The Jordan–Wigner solution of a cluster–Ising model on a hexagon

Each site has a spin ½ with Pauli matrices X, Y, Z, and a string is a product of these. Enclose the lowest eigenvalue E₀ of
  (a) H = −X₁Z₂X₃ − X₂Z₃X₄ − X₃Z₄X₅ + 2X₄Z₅X₆ + 2X₁X₅Z₆ − Z₁X₂X₆ + 2Y₁Y₂ − Y₂Y₃ + 2Y₃Y₄ + 2Y₄Y₅ − Y₅Y₆ + 2Y₁Y₆
  (b) H = −X₁Z₂X₃ − X₂Z₃X₄ − X₃Z₄X₅ − X₄Z₅X₆ − X₁X₅Z₆ − Z₁X₂X₆ − Y₁Y₂ − Y₂Y₃ − Y₃Y₄ − Y₄Y₅ − Y₅Y₆ − Y₁Y₆
  (c) H = X₁Z₂X₃ + X₂Z₃X₄ − 3X₃Z₄X₅ + X₄Z₅X₆ + X₁X₅Z₆ − 3Z₁X₂X₆ − Y₁Y₂ − Y₂Y₃ − Y₃Y₄ − 2Y₄Y₅ + 2Y₅Y₆ − 2Y₁Y₆

Bounds, including intermediate ones, are rounded outwards (lower ones down, upper ones up). Percentages come from the rounded numbers as printed.

(a) Let aⱼ = Z₁⋯Zⱼ₋₁Xⱼ and bⱼ = Z₁⋯Zⱼ₋₁Yⱼ, which all anticommute and square to 1. The parity Π = Z₁Z₂Z₃Z₄Z₅Z₆ commutes with H. Then X₁Z₂X₃ = ia₃b₁, X₂Z₃X₄ = ia₄b₂, X₃Z₄X₅ = ia₅b₃, X₄Z₅X₆ = ia₆b₄, X₁X₅Z₆ = −ia₁b₅Π, Z₁X₂X₆ = −ia₂b₆Π, Y₁Y₂ = ia₁b₂, Y₂Y₃ = ia₂b₃, Y₃Y₄ = ia₃b₄, Y₄Y₅ = ia₄b₅, Y₅Y₆ = ia₅b₆, Y₁Y₆ = −ia₆b₁Π. So H = Σ Mⱼₖ iaⱼbₖ in each sector. Rotating the a's and the b's separately makes M diagonal, so the levels are Σ ±ε over its singular values ε. The level −Σε has Π = sign det M, and each change of a sign flips Π.

For Π = 1, M = [[0, 2, 0, 0, −2, 0], [0, 0, −1, 0, 0, 1], [−1, 0, 0, 2, 0, 0], [0, −1, 0, 0, 2, 0], [0, 0, −1, 0, 0, −1], [−2, 0, 0, 2, 0, 0]] and MMᵀ = [[8, 0, 0, −6, 0, 0], [0, 2, 0, 0, 0, 0], [0, 0, 5, 0, 0, 6], [−6, 0, 0, 5, 0, 0], [0, 0, 0, 0, 2, 0], [0, 0, 6, 0, 0, 8]], with characteristic polynomial x⁶ − 30x⁵ + 285x⁴ − 916x³ + 1140x² − 480x + 64 = (x − 2)²(x² − 13x + 4)². Its roots x = ε² give
  ε² = 2, so ε = √2, twice
  ε² = 13/2 − 3√17/2, so 0.561 < ε < 0.562, twice
  ε² = 13/2 + 3√17/2, so 3.561 < ε < 3.562, twice
As det M = 8, no mode need be excited. The lowest level is at least −0.562 − 0.562 − √2 − √2 − 3.562 − 3.562 = −1031/125 − 2√2 ≥ −11.077 and at most −11.072.

For Π = −1, M = [[0, 2, 0, 0, 2, 0], [0, 0, −1, 0, 0, −1], [−1, 0, 0, 2, 0, 0], [0, −1, 0, 0, 2, 0], [0, 0, −1, 0, 0, −1], [2, 0, 0, 2, 0, 0]] and MMᵀ = [[8, 0, 0, 2, 0, 0], [0, 2, 0, 0, 2, 0], [0, 0, 5, 0, 0, 2], [2, 0, 0, 5, 0, 0], [0, 2, 0, 0, 2, 0], [0, 0, 2, 0, 0, 8]], with characteristic polynomial x⁶ − 30x⁵ + 345x⁴ − 1900x³ + 5040x² − 5184x = x(x − 9)²(x − 4)³. Its roots x = ε² give
  ε² = 9, so ε = 3, twice
  ε² = 4, so ε = 2, three times
  ε² = 0, so ε = 0
As det M = 0, a zero mode fixes the parity at no cost. The lowest level is −2 − 2 − 2 − 3 − 3 = −12.

So E₀ = −12, and the ground state has Π = −1. The term-by-term bound, −18, is 50% too low.

(b) For Π = 1, M = [[0, −1, 0, 0, 1, 0], [0, 0, −1, 0, 0, 1], [−1, 0, 0, −1, 0, 0], [0, −1, 0, 0, −1, 0], [0, 0, −1, 0, 0, −1], [1, 0, 0, −1, 0, 0]] and MMᵀ = [[2, 0, 0, 0, 0, 0], [0, 2, 0, 0, 0, 0], [0, 0, 2, 0, 0, 0], [0, 0, 0, 2, 0, 0], [0, 0, 0, 0, 2, 0], [0, 0, 0, 0, 0, 2]], with characteristic polynomial x⁶ − 12x⁵ + 60x⁴ − 160x³ + 240x² − 192x + 64 = (x − 2)⁶. Its roots x = ε² give
  ε² = 2, so ε = √2, six times
As det M = 8, no mode need be excited. The lowest level is −√2 − √2 − √2 − √2 − √2 − √2 = −6√2 ≈ −8.4853.

For Π = −1, M = [[0, −1, 0, 0, −1, 0], [0, 0, −1, 0, 0, −1], [−1, 0, 0, −1, 0, 0], [0, −1, 0, 0, −1, 0], [0, 0, −1, 0, 0, −1], [−1, 0, 0, −1, 0, 0]] and MMᵀ = [[2, 0, 0, 2, 0, 0], [0, 2, 0, 0, 2, 0], [0, 0, 2, 0, 0, 2], [2, 0, 0, 2, 0, 0], [0, 2, 0, 0, 2, 0], [0, 0, 2, 0, 0, 2]], with characteristic polynomial x⁶ − 12x⁵ + 48x⁴ − 64x³ = x³(x − 4)³. Its roots x = ε² give
  ε² = 4, so ε = 2, three times
  ε² = 0, so ε = 0, three times
As det M = 0, a zero mode fixes the parity at no cost. The lowest level is −2 − 2 − 2 = −6.

So E₀ = −6√2 ≈ −8.4853, and the ground state has Π = 1. The term-by-term bound, −12, is 41% too low.

(c) For Π = 1, M = [[0, −1, 0, 0, −1, 0], [0, 0, −1, 0, 0, 3], [1, 0, 0, −1, 0, 0], [0, 1, 0, 0, −2, 0], [0, 0, −3, 0, 0, 2], [2, 0, 0, 1, 0, 0]] and MMᵀ = [[2, 0, 0, 1, 0, 0], [0, 10, 0, 0, 9, 0], [0, 0, 2, 0, 0, 1], [1, 0, 0, 5, 0, 0], [0, 9, 0, 0, 13, 0], [0, 0, 1, 0, 0, 5]], with characteristic polynomial x⁶ − 37x⁵ + 438x⁴ − 2353x³ + 6262x² − 8037x + 3969 = (x² − 7x + 9)²(x² − 23x + 49). Its roots x = ε² give
  ε² = 7/2 − √13/2, so 1.302 < ε < 1.303, twice
  ε² = 7/2 + √13/2, so 2.302 < ε < 2.303, twice
  ε² = 23/2 − 3√37/2, so 1.541 < ε < 1.542
  ε² = 23/2 + 3√37/2, so 4.541 < ε < 4.542
As det M = 63, no mode need be excited. The lowest level is at least −1.303 − 1.303 − 1.542 − 2.303 − 2.303 − 4.542 = −13.296 and at most −13.290.

For Π = −1, M = [[0, −1, 0, 0, 1, 0], [0, 0, −1, 0, 0, −3], [1, 0, 0, −1, 0, 0], [0, 1, 0, 0, −2, 0], [0, 0, −3, 0, 0, 2], [−2, 0, 0, 1, 0, 0]] and MMᵀ = [[2, 0, 0, −3, 0, 0], [0, 10, 0, 0, −3, 0], [0, 0, 2, 0, 0, −3], [−3, 0, 0, 5, 0, 0], [0, −3, 0, 0, 13, 0], [0, 0, −3, 0, 0, 5]], with characteristic polynomial x⁶ − 37x⁵ + 494x⁴ − 2881x³ + 6494x² − 1717x + 121 = (x² − 7x + 1)²(x² − 23x + 121). Its roots x = ε² give
  ε² = 7/2 − 3√5/2, so 0.381 < ε < 0.382, twice
  ε² = 7/2 + 3√5/2, so 2.618 < ε < 2.619, twice
  ε² = 23/2 − 3√5/2, so 2.854 < ε < 2.855
  ε² = 23/2 + 3√5/2, so 3.854 < ε < 3.855
As det M = 11, the lowest mode must be excited. The lowest level is at least −0.382 − 2.619 − 2.619 − 2.855 − 3.855 + 0.381 = −11.949 and at most −11.943.

So −13.296 ≤ E₀ ≤ −13.290, and the ground state has Π = 1. The term-by-term bound, −19, is 43% deeper than this lower bound.